Raising a lower bound a few operators at a time: 4 electrons in 5 orbitals of ZnC at 2.05 Å

ZnC, with its nuclei 2.05 Å apart along z. We keep 4 electrons in 5 localized ROHF/def2-TZVP orbitals of the triplet, and freeze the other 32. Filled in the mean field: 1 = σ(Zn–C). Half filled: 2 = px(C), 3 = py(C). Empty: 4 = px(Zn), 5 = pz(Zn).

Let a_p and b_p remove an up and a down electron from orbital p, and E_pq = a_p†a_q + b_p†b_q. Then H = Σ h_pq E_pq + ½ Σ (pq|rs) (E_pq E_rs − δ_qr E_ps) is defined by these rounded integrals, with h_pq = h_qp and (pq|rs) = (qp|rs) = (rs|pq). Any others are set to zero. That can drop small repulsion integrals, apart from their mean field, which we add to h. With that and the rounding, this H is only a model of the active space. Energies are in millihartree.
h11 = −1272, h22 = −1420, h33 = −1420, h44 = −838, h55 = −813, h15 = −117, h24 = 80
(11|11) = 333, (11|22) = 292, (11|33) = 292, (11|44) = 277, (11|55) = 286, (22|22) = 536, (22|33) = 483, (22|44) = 233, (22|55) = 246, (33|33) = 536, (33|44) = 224, (33|55) = 246, (44|44) = 275, (44|55) = 248, (55|55) = 273
(12|12) = 12, (13|13) = 12, (14|14) = 44, (15|15) = 46, (23|23) = 26, (24|24) = 27, (25|25) = 10, (34|34) = 3, (35|35) = 10, (45|45) = 16
(11|15) = 25, (11|24) = −2, (22|15) = 47, (22|24) = −80, (33|15) = 47, (33|24) = −69, (44|15) = 9, (44|24) = 9, (55|15) = −2
(12|14) = 12, (12|25) = 3, (12|45) = 6, (13|35) = 3, (14|25) = 6, (14|45) = 3, (15|24) = −3, (23|34) = −6, (25|45) = 2

E₀ is the lowest energy of this finite-basis H for 4 electrons with total spin 1. ⟨H⟩ is linear in the moments γ_pq = ⟨E_pq⟩ and Γ(pq|rs) = ⟨E_pq E_rs⟩ − δ_qr γ_ps, the spin-free one- and two-electron reduced density matrices (RDMs). As H is real, we can take the state to be real, with γ_pq = γ_qp and Γ(pq|rs) = Γ(rs|pq) = Γ(qp|sr). Minimizing ⟨H⟩ over all values of the moments that meet a chosen set of necessary conditions is a semidefinite program, and gives a lower bound (the variational 2-RDM method, or bootstrap).

Our operators are the excitations E_pq, the triplet excitations M_pq = √6 b_p†a_q, the singlet pairs S_pq = b_q a_p + b_p a_q, the triplet pairs T_pq = √6 a_q a_p, the hole pairs S† and T†, and c_p = √2 a_p and c†. The square roots only clear fractions. Averaging a state over all directions of its spin leaves γ and Γ unchanged, so we always do so, for trial states too. Then γ and Γ determine the averages of our operators' products. Normal ordering gives
⟨E_pq†E_rs⟩ = δ_pr γ_qs + Γ(qp|rs)
⟨M_pq†M_rs⟩ = 3δ_pr γ_qs − Γ(qp|rs) − 2Γ(qs|rp)
⟨S_pq†S_rs⟩ = Γ(pr|qs) + Γ(ps|qr)
⟨T_pq†T_rs⟩ = Γ(pr|qs) − Γ(ps|qr)
For holes, add 2δ_pq w_rs + 2δ_rs w_pq − δ_ps w_rq − δ_rq w_ps to each Γ(pq|rs), where w = δ − γ.

The N-representability conditions that we impose are:
- Sum rules, two for the number of electrons and one for the total spin: Σ γ_pp = 4, Σ_r Γ(pq|rr) = 3γ_pq and Σ Γ(pq|qp) = −4.
- Box bounds: 0 ≤ γ_pp ≤ 2, 0 ≤ Γ(pp|qq) ≤ 4, and any other γ is within ±1 and Γ within ±2.
- ⟨A†A⟩ ≥ 0 for each single operator A above.
- The square O†O has ⟨O†O⟩ ≥ 0 for every real combination O of the operators in a chosen basis, so that their moment matrix ⟨A†B⟩ is positive semidefinite. It has a block for each type of operator, and the constant 1 counts as type E. Complete blocks give the P (S, T), Q (S†, T†) and G (E, M) conditions.

This H is small enough to diagonalize, so we do that first. To make a trial state, we take the main kets of the exact lowest state, and optimize and round their amplitudes. This trial state, which we don't normalize, gives an upper bound. In its kets, pq creates the singlet pair a_p†b_q† + a_q†b_p†, pp creates a_p†b_p†, and a lone p creates a_p†.
ψ = 100|11 2 3⟩ − 8|44 2 3⟩ − 7|55 2 3⟩ − 3|22 3 4⟩ + |14 3 5⟩ − |35 1 2⟩
Its energy is U ≈ −3457.160, and its correlation energy, counted from its first ket, is 7.2. The orbitals hold 1.98, 1.00, 1.00, 0.01 and 0.01 electrons. By the gap we mean U minus the lower bound, and by a gain or loss a rise or fall of the lower bound. We also solve with complete blocks beforehand, and use that bound and E₀ to judge our progress and decide when to stop.

We start with the operators that come nearest to annihilating ψ, those whose ⟨A†A⟩ in ψ is under 0.1 times its average over all states with this number and spin:
Block E: all but the constant, E11, E21, E22, E31, E33, E41, E42, E43, E51, E52 and E53
Block M: M11, M12, M13, M14, M15, M24, M25, M34, M35, M44, M45, M54, M55
Block S: all but S11, S12 and S13
Block S†: S11†, S12†, S13†, S14†, S15†, S22†, S23†, S33†
Block T: all but T12, T13 and T23
Block T†: T12†, T13†, T14†, T15†
Block c: c4, c5
Block c†: c1†
The bound is then −3824.

At each step we look for single operators or small groups that would rule out the current minimizer, and shortlist them, mainly by cheap estimates that use ψ. We try each candidate by solving again, and keep the one that raises the bound most per operator. Those that we show or work through are picked afterwards: the winner, and a sample that favours large gains and violations. Choices are made before rounding, and ties or very near ties are broken arbitrarily. Gains, losses and computed bounds follow from the rounded gaps, so a very small gain or loss shows as zero. Moments, matrix entries, weights and other diagnostics are each rounded from unrounded values, so they can disagree in the last digits, or show as zero when small. Numbers are computed in floating point unless they are called proved. Proved bounds are rounded outwards, and the windows between them come from the printed numbers, as do percentages. By the minimizer we mean the optimal moments, taken near their analytic centre if they aren't unique.

The dual solution is a certificate: it writes ⟨H⟩ as the bound plus nonnegative terms, such as weighted squares. A term's slack is its value in ψ, so the slacks add up to the gap and show where the bound, or ψ, falls short. In a tight certificate, an operator's square can therefore have a large weight only if the operator nearly annihilates ψ. A certificate's split into squares isn't unique, so squares that we quote in different places can come from different splits. In tables, O combines the new operators, and perhaps some already in the basis, so that its square has a negative average at the minimizer.

Step 1. The gap is 367. We try 40 candidates, and show 7.
Terms with most slack, taking at most one from each block: 46(2 + Γ(15|15)) has 86; 44(2 + Γ(14|14)) has 81.
The off-diagonal moments that lower the minimizer's energy most, relative to ψ, are Γ(15|22) = −1.05 (−0.01 in ψ; coefficient 94 in ⟨H⟩, counting every term with this moment), Γ(15|33) = −1.05 (−0.01 in ψ; coefficient 94 in ⟨H⟩) and Γ(24|33) = 0.69 (0.00 in ψ; coefficient −138 in ⟨H⟩).
add | O | ⟨O†O⟩ | in ψ | gain
E41 | E41 + 0.9 E25 + 0.8 E12 | −5.5 | 1.9 | 114
M22 | M15 − 0.8 M22 | −5.1 | 1.9 | 6
M41 | M12 − 0.9 M41 | −7.3 | 4.7 | 96
S11 | S11 + S55 | −8.0 | 3.4 | 231
S35† | S13† + S35† | −2.5 | 1.0 | 1
S55† | S11† + 0.7 S55† | −4.3 | 1.6 | 80
c1 | c5 + 0.7 c1 | −0.53 | 1.0 | 1
We keep S11, which takes a singlet pair from σ(Zn–C). The new certificate has S11 in the square of S11 + 0.99 S55 + 0.95 S44 + 0.52 S24 + …, with weight 12, and its cross terms with S11 supply all of the coefficient 46 of Γ(15|15) in ⟨H⟩.

Step 2. The gap is 135.6. We try 40 candidates, and show 8.
Slack in each block or other part of the certificate, leaving out any that rounds to zero: box bounds 62, single operators 35, M 1, S 35, S† 2, T† 1.
Terms with most slack: the square of S11 + 0.76 S55 + 0.55 S44 + 0.31 S24 + … with weight 11 has 35; the square of T23 with weight 17 has 35.
(a) The minimizer has Γ(11|24) = −2 (0.00 in ψ; coefficient −4 in ⟨H⟩), Γ(11|11) = 0 (1.98 in ψ), γ11 = 0.98, γ33 = 0.93, γ44 = 0.65, Γ(11|33) = 1.58, Γ(24|33) = 0.69, Γ(24|42) = −0.28 and Γ(33|33) = 0. For O = E11 + E24 − 0.7 E33,
⟨O†O⟩ = [γ11 + Γ(11|11)] + [γ44 + Γ(24|42)] + 0.49[γ33 + Γ(33|33)] + 2Γ(11|24) − 1.4Γ(11|33) − 1.4Γ(24|33) = 0.98 + 0.37 + 0.46 − 4.00 − 2.21 − 0.97 = −5.37, against 1.7 in ψ.
Adding E11 and E33 would constrain Γ(11|24), whose box-bound term has slack 2. They gain 66.5, and separately they gain 1.5 and 15.3.
(b) The minimizer has Γ(15|24) = 2 (0.01 in ψ; coefficient −6 in ⟨H⟩) and Γ(14|25) = −2 (−0.02 in ψ; coefficient 12 in ⟨H⟩). For A = T12† and B = T45†,
⟨A†A⟩ = 6 − 3γ11 − 3γ22 + Γ(11|22) − Γ(12|21) = 1.94
⟨A†B⟩ = Γ(14|25) − Γ(15|24) = −4, ⟨B†B⟩ = 6 − 3γ44 − 3γ55 + Γ(44|55) − Γ(45|54) = 2.98
So O = A + 0.9B has ⟨O†O⟩ = −2.8, against 4.8 in ψ.
Adding T45† would constrain Γ(14|25) and Γ(15|24), whose box-bound terms have slack 24 + 12 = 36. It gains 24.0.
Gains from other candidates: E33 → 15.3; E52 → 24.7; M22 → 2.8; M42 → 5.8; M52 → 0.7; T12 → 25.8.
We keep E11 and E33. The sum E11 + E44 + E55 counts the electrons in σ(Zn–C), px(Zn) and pz(Zn) together, and that number fluctuates much less than its parts: its variance is 0.0011 in ψ, against 0.048 for E11 alone. The new certificate has E11 in the square of E33 − 0.7 E24 − 0.6 E44 − 0.54 E55 − 0.52 E11, with weight 43.

Step 3. The gap is 69.1. We try 33 candidates, and show 9.
Terms with most slack: 12(2 + Γ(14|25)) has 24; 6.0(2 + Γ(12|25)) has 12; 6.0(2 − Γ(15|24)) has 12.
Off the diagonal, the energy is lowered most by Γ(14|25) = −2 (−0.02 in ψ; coefficient 12 in ⟨H⟩), Γ(12|25) = −2 (0.00 in ψ; coefficient 6 in ⟨H⟩), Γ(15|24) = 2 (0.01 in ψ; coefficient −6 in ⟨H⟩) and Γ(13|35) = −2 (−0.01 in ψ; coefficient 6 in ⟨H⟩).
The minimizer has Γ(13|35) = −2 (−0.01 in ψ; coefficient 6 in ⟨H⟩), γ33 = 0.93, γ55 = 0.05, Γ(11|55) = 0.00, Γ(15|33) = −0.06, Γ(15|51) = 0.00 and Γ(33|33) = 0.08. For O = M15 − 0.7 M33,
⟨O†O⟩ = [3γ55 − 2Γ(11|55) − Γ(15|51)] + 0.49[3γ33 − 3Γ(33|33)] + 1.4[2Γ(13|35) + Γ(15|33)] = 0.15 + 1.25 − 5.68 = −4.28, against 1.5 in ψ.
Adding M33 would constrain Γ(13|35), whose box-bound term has slack 12. It gains 10.9.
Other candidates:
add | O | ⟨O†O⟩ | in ψ | gain
E41 | E25 + 0.6 E41 | −1.7 | 0.69 | 23.7
E42 | E15 − 0.8 E42 | −2.6 | 0.63 | 10.7
E52 | E12 + 0.8 E52 | −2.6 | 0.65 | 30.5
M22 | M15 − 0.7 M22 | −4.2 | 1.5 | 10.7
M31 | M35 − 0.5 M31 | −1.1 | 0.75 | 7.5
M52 | M12 − 0.5 M52 | −1.5 | 0.77 | 13.8
T12 | T45 + 0.7 T12 | −4.1 | 1.4 | 31.5
T45† | T12† + 0.5 T45† | −2.3 | 1.5 | 15.9
We keep T12, which takes a triplet pair from σ(Zn–C) and px(C). The new certificate has T12 in the square of T25 + T45 + 0.23 T12 + 0.17 T14, with weight 13, and its cross terms with T12 supply all of the coefficient −6 of Γ(15|24) in ⟨H⟩.

Step 4. The gap is 37.6. We try 29 candidates, and show 11.
Terms with most slack: 6.0(2 + Γ(13|35)) has 12; 6.0(2 + Γ(14|25)) has 12; the square of S55 + 0.83 S44 + 0.61 S24 + 0.48 S15 + … with weight 27 has 7.
(a) The minimizer has Γ(14|25) = −2 (−0.02 in ψ; coefficient 12 in ⟨H⟩), Γ(15|24) = −1.96 (0.01 in ψ; coefficient −6 in ⟨H⟩), Γ(11|22) = 2.05, Γ(12|21) = −1.03, Γ(44|55) = 0.00 and Γ(45|54) = 0.00. For O = S45 + 0.9 S12,
⟨O†O⟩ = [Γ(44|55) + Γ(45|54)] + 0.81[Γ(11|22) + Γ(12|21)] + 1.8[Γ(14|25) + Γ(15|24)] = 0.00 + 0.83 − 7.13 = −6.30, against 0.78 in ψ.
Adding S12 would constrain Γ(14|25), whose box-bound term has slack 11.9. It gains 15.6.
(b) The minimizer has γ22 = 1.03, γ44 = 0.16, Γ(14|41) = 0.00 and Γ(25|52) = −0.07. For O = E14 + 0.8 E52,
⟨O†O⟩ = [γ44 + Γ(14|41)] + 0.64[γ22 + Γ(25|52)] + 1.6Γ(14|25) = 0.16 + 0.61 − 3.20 = −2.43, against 0.62 in ψ.
Adding E52 would constrain Γ(14|25), whose box-bound term has slack 11.9. It gains 13.4.
(c) The minimizer has Γ(13|35) = −2 (−0.01 in ψ; coefficient 6 in ⟨H⟩), γ11 = 1.83, γ15 = −0.13, γ55 = 0.08, Γ(13|31) = −0.90 and Γ(35|53) = −0.08. For O = E35 + 0.8 E31,
⟨O†O⟩ = [γ55 + Γ(35|53)] + 0.64[γ11 + Γ(13|31)] + 1.6[γ15 + Γ(13|35)] = 0.00 + 0.60 − 3.41 = −2.81, against 0.60 in ψ.
Adding E31 would constrain Γ(13|35), whose box-bound term has slack 11.9. It gains 12.5.
Gains from other candidates: E22 → 10.5; M41 → 10.3; M42 → 10.9; M52 → 11.5; M53 → 8.8; S25† → 3.0; S45† → 10.1; S55† → 3.9.
We keep S12, which takes a singlet pair from σ(Zn–C) and px(C).

Step 5. The gap is 22.03. We try 26 candidates.
Terms with most slack: 6.0(2 + Γ(13|35)) has 12; the square of S55 + 0.81 S44 + 0.66 S24 + 0.35 S11 + … with weight 31 has 5.
Off the diagonal, the energy is lowered most by Γ(13|35) = −2 (−0.01 in ψ; coefficient 6 in ⟨H⟩), Γ(15|15) = −0.29 (−0.14 in ψ; coefficient 46 in ⟨H⟩) and Γ(15|22) = −0.08 (−0.01 in ψ; coefficient 94 in ⟨H⟩).
As a check, we then solve for each operator not yet in block E, with these gains: the constant → 7.79; E21 → 0.03; E22 → 7.79; E31 → 11.79; E41 → 0.81; E42 → 0.00; E43 → 0.00; E51 → 0.27; E52 → 0.00; E53 → 11.79.
And for each not yet in block M: M21 → 0.03; M22 → 0.01; M23 → 0.00; M31 → 7.77; M32 → 0.00; M33 → 10.50; M41 → 0.16; M42 → 0.00; M43 → 0.00; M51 → 0.04; M52 → 0.03; M53 → 8.50.
And for each not yet in block S: S13 → 11.96.
And for each not yet in block S†: S24† → 1.32; S25† → 0.01; S34† → 0.00; S35† → 9.98; S44† → 1.39; S45† → 0.07; S55† → 2.47.
And for each not yet in block T: T13 → 8.25; T23 → 0.00.
And for each not yet in block T†: T23† → 0.00; T24† → 0.00; T25† → 0.00; T34† → 0.00; T35† → 4.28; T45† → 0.00.
The best of these is also the best of our candidates. We keep S13, which takes a singlet pair from σ(Zn–C) and py(C). The new certificate has S13 in the square of S35 + 0.08 S13, with weight 35, and its cross terms with S13 supply all of the coefficient 6 of Γ(13|35) in ⟨H⟩.

If a square averages to −v at the minimizer, forcing it up to zero should raise the bound by about kv²/2, where k is its stiffness. A new operator often gains more than that, since it allows other squares too. One extra solve gives the stiffness of every square: 1/k = gᵀ(∇²Φ)⁻¹g, where g is the gradient of that average with respect to the independent moments, and Φ = −μ Σ log det is the interior-point solver's barrier, summed over the blocks and scalar inequalities, at the central path's point with μ = gap/200. These estimates can be a poor guide, so we leave them out at steps where box bounds account for much of the gap, and out of a step's table, or its set of worked examples, if that has an estimate far above the gap.

Step 6. The gap is 10.07. We try 22 candidates, and show 7.
Off the diagonal, the energy is lowered most by Γ(15|15) = −0.29 (−0.14 in ψ; coefficient 46 in ⟨H⟩), Γ(12|14) = −0.21 (−0.03 in ψ; coefficient 24 in ⟨H⟩), Γ(15|22) = −0.05 (−0.01 in ψ; coefficient 94 in ⟨H⟩) and Γ(22|24) = 0.028 (0.002 in ψ; coefficient −160 in ⟨H⟩).
The minimizer has Γ(11|11) = 1.77 (1.98 in ψ), γ44 = 0.109 (0.01 in ψ), γ33 = 0.942 (1.00 in ψ), γ11 = 1.885, Γ(11|33) = 1.85, Γ(11|44) = 0.001, Γ(33|33) = 0.08, Γ(33|44) = 0.09 and Γ(44|44) = 0.03. For O = E44 + 0.9 E11 − 0.6 E33 − 1.2,
⟨O†O⟩ = [γ44 + Γ(44|44)] + 0.81[γ11 + Γ(11|11)] + 0.36[γ33 + Γ(33|33)] + 1.44 + 1.8Γ(11|44) − 1.2Γ(33|44) − 2.4γ44 − 1.08Γ(11|33) − 2.16γ11 + 1.44γ33 = 4.907 (diagonal) − 5.081 (cross terms) = −0.174, against 0.017 in ψ.
Adding the constant would give the enlarged matrix the lowest eigenvalue −0.062, whose eigenvector's square has stiffness 370, which suggests a gain of 0.71. It gains 7.38.
Other candidates:
add | lowest eigenvector of the enlarged matrix | eigenvalue −v | eigenvector's square in ψ | k | kv²/2 | gain
E22 | 0.6 E22 − 0.5 E11 + 0.4 E33 − 0.4 E44 + … | −0.27 | 0.005 | 24 | 0.87 | 7.38
M21 | 0.9 M12 − 0.3 M14 − 0.1 M25 + 0.08 M21 + … | −0.011 | 0.050 | 27 | <0.01 | 0.03
M41 | M12 − 0.1 M25 − 0.1 M41 − 0.05 M45 + … | −0.058 | 0.093 | 22 | 0.04 | 0.17
M52 | M12 − 0.2 M14 − 0.05 M52 − 0.04 M25 + … | −0.0072 | 0.042 | 28 | <0.01 | 0.02
S24†, S44†, S55† | 0.9 S11† + 0.3 S24† + 0.1 S55† + 0.1 S44† + … | −0.27 | 0.085 | 72 | 2.6 | 5.77
S55† | S11† − 0.2 S15† + 0.1 S55† + 0.06 S33† + … | −0.083 | 0.050 | 540 | 1.9 | 2.25
We keep the constant.

Step 7. The gap is 2.686. We try 27 candidates, and show 9.
Off the diagonal, the energy is lowered most by Γ(24|33) = 0.018 (0.002 in ψ; coefficient −138 in ⟨H⟩), γ15 = 0.000 (−0.009 in ψ; coefficient −234 in ⟨H⟩) and Γ(12|14) = −0.09 (−0.03 in ψ; coefficient 24 in ⟨H⟩).
The minimizer has Γ(13|35) = −0.16 (−0.01 in ψ; coefficient 6 in ⟨H⟩) and Γ(35|53) = 0.008 (−0.005 in ψ; coefficient 10 in ⟨H⟩). For A = M35 and B = M31,
⟨A†A⟩ = 3γ55 − 2Γ(33|55) − Γ(35|53) = 0.0015
⟨A†B⟩ = 3γ15 − Γ(13|35) − 2Γ(15|33) = 0.149, ⟨B†B⟩ = 3γ11 − 2Γ(11|33) − Γ(13|31) = 2.98
So O = A − 0.05B has ⟨O†O⟩ = −0.0060, against 0.022 in ψ.
Adding M31 would give eigenvalue −0.0059 and stiffness 340, so we expect 0.006. It gains 0.005.
Other candidates:
add | eigenvector | −v | in ψ | k | kv²/2 | gain
E51 | 0.9 E15 − 0.3 E33 + 0.07 E51 + 0.3 + … | −0.0045 | 0.00052 | 3200 | 0.032 | 0.160
E53 | E13 + 0.1 E53 | −0.024 | 0.031 | 610 | 0.18 | 0.203
M33, M51 | M15 + 0.1 M24 − 0.09 M33 − 0.08 M55 + … | −0.030 | 0.023 | 550 | 0.25 | 0.353
M51 | 0.9 M15 + 0.3 M24 + 0.2 M55 − 0.08 M51 + … | −0.0036 | 0.0028 | 2600 | 0.017 | 0.043
S24†, S44†, S55† | 0.9 S11† + 0.3 S22† + 0.2 S33† + 0.2 S24† + … | −0.053 | 0.012 | 300 | 0.42 | 0.644
S24†, S55† | 0.8 S11† + 0.4 S22† + 0.3 S33† + 0.2 S24† + … | −0.030 | 0.029 | 300 | 0.14 | 0.180
S35† | S13† + 0.1 S35† | −0.022 | 0.030 | 610 | 0.15 | 0.196
S44† | 0.7 S11† + 0.6 S22† + 0.4 S33† + 0.06 S44† + … | −0.011 | 0.012 | 1500 | 0.091 | 0.078
We keep S24†, S44† and S55†. To see why S11† and S55† go together, note that S11†|55 2 3⟩ = S55†|11 2 3⟩. These kets have amplitudes −7 and 100 in ψ, so they cancel in S11† + 0.07 S55†. Its square averages to 0.029 in ψ, against 0.048 for S11† alone. The new certificate has S55† in the square of S11† + 0.09 S44† + 0.08 S24† + 0.08 S55† + …, with weight 39, and its cross terms with S55† supply 12 of the coefficient 46 of Γ(15|15) in ⟨H⟩.

Step 8. The gap is 2.042. We try 21 candidates.
Slack by part: single operators 0.12, E 0.16, M 0.11, S 0.88, S† 0.39, T 0.38.
Terms with most slack: the square of S35 + 0.16 S13 with weight 18 has 0.5; the square of T45 + 0.18 T25 + 0.15 T14 + 0.04 T12 with weight 108 has 0.38.
As a check, we then solve for each operator not yet in block E, with these gains: E21 → 0.034; E22 → 0.000; E31 → 0.003; E41 → 0.041; E42 → 0.004; E43 → 0.001; E51 → 0.099; E52 → 0.024; E53 → 0.153.
And for each not yet in block M: M21 → 0.013; M22 → 0.014; M23 → 0.000; M31 → 0.016; M32 → 0.000; M33 → 0.041; M41 → 0.005; M42 → 0.001; M43 → 0.000; M51 → 0.005; M52 → 0.000; M53 → 0.000.
And for each not yet in block S†: S25† → 0.081; S34† → 0.000; S35† → 0.260; S45† → 0.003.
And for each not yet in block T: T13 → 0.009; T23 → 0.000.
The best of these is also the best of our candidates. We keep S35†, which puts a singlet pair into py(C) and pz(Zn).

Step 9. The gap is 1.782. We try 22 candidates, and show 11.
(a) The minimizer has Γ(11|15) = −0.006 (−0.010 in ψ; coefficient 50 in ⟨H⟩). For A = M11, B = M15 and C = M51,
⟨A†A⟩ = 3γ11 − 3Γ(11|11) = 0.0003
⟨A†B⟩ = 3γ15 − 3Γ(11|15) = −0.0011, ⟨B†B⟩ = 3γ55 − 2Γ(11|55) − Γ(15|51) = 0.0377
⟨A†C⟩ = −3Γ(11|15) = 0.018, ⟨B†C⟩ = −3Γ(15|15) = 0.458, ⟨C†C⟩ = 3γ11 − 2Γ(11|55) − Γ(15|51) = 5.91
So O = A + 0.7B − 0.06C has ⟨O†O⟩ = −0.0021, against 0.0015 in ψ.
Adding M51 would give eigenvalue −0.0017 and stiffness 2300, so we expect 0.003. It gains 0.008.
(b) The minimizer has Γ(12|25) = −0.09 (0.00 in ψ; coefficient 6 in ⟨H⟩) and Γ(14|25) = −0.06 (−0.02 in ψ; coefficient 12 in ⟨H⟩). For A = E14, B = E25, C = E21 and D = E41,
⟨A†A⟩ = γ44 + Γ(14|41) = 0.017
⟨A†B⟩ = Γ(14|52) = −0.0008, ⟨B†B⟩ = γ55 + Γ(25|52) = 0.013
⟨A†C⟩ = Γ(12|14) = −0.042, ⟨B†C⟩ = γ15 + Γ(12|25) = −0.093, ⟨C†C⟩ = γ11 + Γ(12|21) = 0.97
⟨A†D⟩ = Γ(14|14) = −0.172, ⟨B†D⟩ = Γ(14|25) = −0.061, ⟨C†D⟩ = Γ(12|41) = 0.00, ⟨D†D⟩ = γ11 + Γ(14|41) = 1.97
So O = A + 0.9B + 0.1C + 0.1D has ⟨O†O⟩ = −0.015, against 0.0082 in ψ.
Adding E21 and E41 would give eigenvalue −0.0091 and stiffness 3200, so we expect 0.13. They gain 0.363, and separately they gain 0.031 and 0.045.
Gains from other candidates: E21 → 0.031; E21, E41 and E52 → 0.478; E52 → 0.015; M21 → 0.014; M22 → 0.014; M22, M33 and M51 → 0.265; M22 and M51 → 0.116; M41 → 0.008; S25† → 0.071.
We keep E21 and E41. Note that E14|44 2 3⟩ = E41|11 2 3⟩. These kets have amplitudes −8 and 100 in ψ, so they cancel in E14 + 0.08 E41. Its square averages to 0.0013 in ψ, against 0.014 for E14 alone. The new certificate has E41 in the square of E45 + 0.85 E14 − 0.84 E54 + 0.09 E41 + …, with weight 50, and its cross terms with E41 supply 7.7 of the coefficient 44 of Γ(14|14) in ⟨H⟩.

Step 10. The gap is 1.419. We try 21 candidates, and show 6.
Slack by part: single operators 0.01, E 0.31, M 0.09, S 0.26, S† 0.49, T 0.26.
add | eigenvector | −v | in ψ | k | kv²/2 | gain
E43 | E23 + 0.019 E43 + … | −0.00036 | 0.00065 | 6300 | <0.001 | 0.003
E52 | 0.7 E12 + 0.7 E14 + 0.2 E45 + 0.08 E52 + … | −0.0041 | 0.010 | 2800 | 0.024 | 0.115
E53 | E13 + 0.1 E53 + … | −0.0018 | 0.019 | 1700 | 0.003 | 0.004
M22, M33, M51 | M15 + 0.2 M24 + 0.2 M11 − 0.09 M44 + … | −0.016 | 0.011 | 2000 | 0.26 | 0.303
M33, M51 | M15 + 0.2 M24 + 0.2 M11 − 0.08 M51 + … | −0.014 | 0.0089 | 2000 | 0.20 | 0.255
S25† | 0.9 S12† + 0.3 S14† + 0.07 S25† | −0.0043 | 0.014 | 2600 | 0.024 | 0.038
We keep M33 and M51. Note that M15|55 2 3⟩ = −M51|11 2 3⟩. These kets have amplitudes −7 and 100 in ψ, so they cancel in M15 − 0.07 M51. Its square averages to 0.00060 in ψ, against 0.030 for M15 alone. The new certificate has M51 in the square of M15 + 0.1 M11 − 0.07 M51 − 0.03 M24 + …, with weight 46, and its cross terms with M51 supply 20 of the coefficient 46 of Γ(15|15) in ⟨H⟩.

Step 11. The gap is 1.164. We try 14 candidates, and show 9.
Terms with most slack: the square of T45 + 0.3 T25 + 0.23 T14 + 0.04 T12 with weight 72 has 0.28; the square of E14 + 0.64 E45 − 0.5 E54 + 0.41 E25 + … with weight 85 has 0.15.
(a) The minimizer has Γ(12|25) = −0.07 (0.00 in ψ; coefficient 6 in ⟨H⟩) and Γ(15|15) = −0.148 (−0.138 in ψ; coefficient 46 in ⟨H⟩). For A = M15, B = M51 and C = M22,
⟨A†A⟩ = 3γ55 − 2Γ(11|55) − Γ(15|51) = 0.0354
⟨A†B⟩ = −3Γ(15|15) = 0.443, ⟨B†B⟩ = 3γ11 − 2Γ(11|55) − Γ(15|51) = 5.92
⟨A†C⟩ = −2Γ(12|25) − Γ(15|22) = 0.146, ⟨B†C⟩ = −2Γ(12|25) − Γ(15|22) = 0.15, ⟨C†C⟩ = 3γ22 − 3Γ(22|22) = 2.99
So O = A − 0.07B − 0.05C has ⟨O†O⟩ = −0.0037, against 0.0071 in ψ.
Adding M22 would give eigenvalue −0.0051 and stiffness 1700, so we expect 0.022. It gains 0.048.
(b) The minimizer has Γ(12|41) = −0.016 (0.000 in ψ; coefficient 24 in ⟨H⟩) and Γ(12|25) = −0.07 (0.00 in ψ; coefficient 6 in ⟨H⟩). For A = E12, B = E14, C = E41 and D = E52,
⟨A†A⟩ = γ22 + Γ(12|21) = 0.0045
⟨A†B⟩ = γ24 + Γ(12|41) = 0.0035, ⟨B†B⟩ = γ44 + Γ(14|41) = 0.0161
⟨A†C⟩ = Γ(12|14) = −0.030, ⟨B†C⟩ = Γ(14|14) = −0.166, ⟨C†C⟩ = γ11 + Γ(14|41) = 1.97
⟨A†D⟩ = Γ(12|25) = −0.069, ⟨B†D⟩ = Γ(14|25) = −0.054, ⟨C†D⟩ = Γ(14|52) = 0.00, ⟨D†D⟩ = γ22 + Γ(25|52) = 1.01
So O = A + B + 0.1C + 0.1D has ⟨O†O⟩ = −0.0064, against 0.020 in ψ.
Adding E52 would give eigenvalue −0.0049 and stiffness 2800, so we expect 0.034. It gains 0.144.
Gains from other candidates: E22, E42 and E51 → 0.128; E22 and E51 → 0.083; E31 → 0.001; E43 → 0.001; E53 → 0.007; M42 → 0.012; S25† → 0.029.
We keep E52, which moves an electron from px(C) to pz(Zn).

With 16 operators added, the bound is −3458.180 and the gap is 1.020. We stop here, because little is left to gain in this way.

To judge what completing one block would gain, we can add up kv²/2 over the negative eigenvectors that it would have at the last minimizer:
block | lowest eigenvalue | Σ kv²/2 | gain
E | −0.0084 | 0.067 | 0.165
M | −0.0045 | 0.036 | 0.069
S† | −0.0023 | 0.016 | 0.014
T | 0 | 0 | 0.000
T† | 0.023 | 0 | 0.000
Completing every block, which gives all of P, Q and G, would leave a gap of 0.723. Adding the T1 and T2 conditions as well, ⟨O†O + OO†⟩ ≥ 0 for every cubic O, would leave 0.097.

To see which of the first 10 choices still matter, we take each out of the final basis in turn:
operators | gain when added | loss if removed now
S11 | 231 | 1.781
E11, E33 | 66.5 | 52.1
T12 | 31.5 | 0.351
S12 | 15.6 | 0.020
S13 | 11.96 | 0.014
1 | 7.38 | 3.17
S24†, S44†, S55† | 0.644 | 0.294
S35† | 0.260 | 0.003
E21, E41 | 0.363 | 0.643
M33, M51 | 0.255 | 0.284

The sum-of-squares certificate for the conditions that we chose, rounded to rational numbers and verified in exact arithmetic, proves E₀ ≥ −3458.180. These are some of its main squares:
weight | operator | slack
108 | E11 + 0.94 E44 + 0.9 E55 − 1.95 + … | 0.05
100 | E14 + 0.42 E45 − 0.35 E54 + 0.31 E25 + … | 0.08
56 | M15 + 0.13 M11 + 0.12 M55 − 0.09 M24 + … | 0.07
28 | E45 − 0.82 E54 + 0.6 E12 + 0.25 E25 + … | 0.15
27 | S44 + 0.83 S55 + 0.24 S22 + 0.16 S24 + … | 0.03
22 | S11† + 0.13 S33† + 0.11 S22† + 0.09 S44† + … | 0.03
The sum E11 + E44 + E55 counts the electrons in σ(Zn–C), px(Zn) and pz(Zn) together, and that number fluctuates much less than its parts: its variance is 0.0011 in ψ, against 0.026 for E44 alone.

With the trial state, we have proved −3458.180 ≤ E₀ ≤ −3457.159, a window of 1.021, or 14% of ψ's correlation energy. Our earlier diagonalization gave E₀ ≈ −3457.251, so the lower bound is off by 0.929 and the upper by 0.092.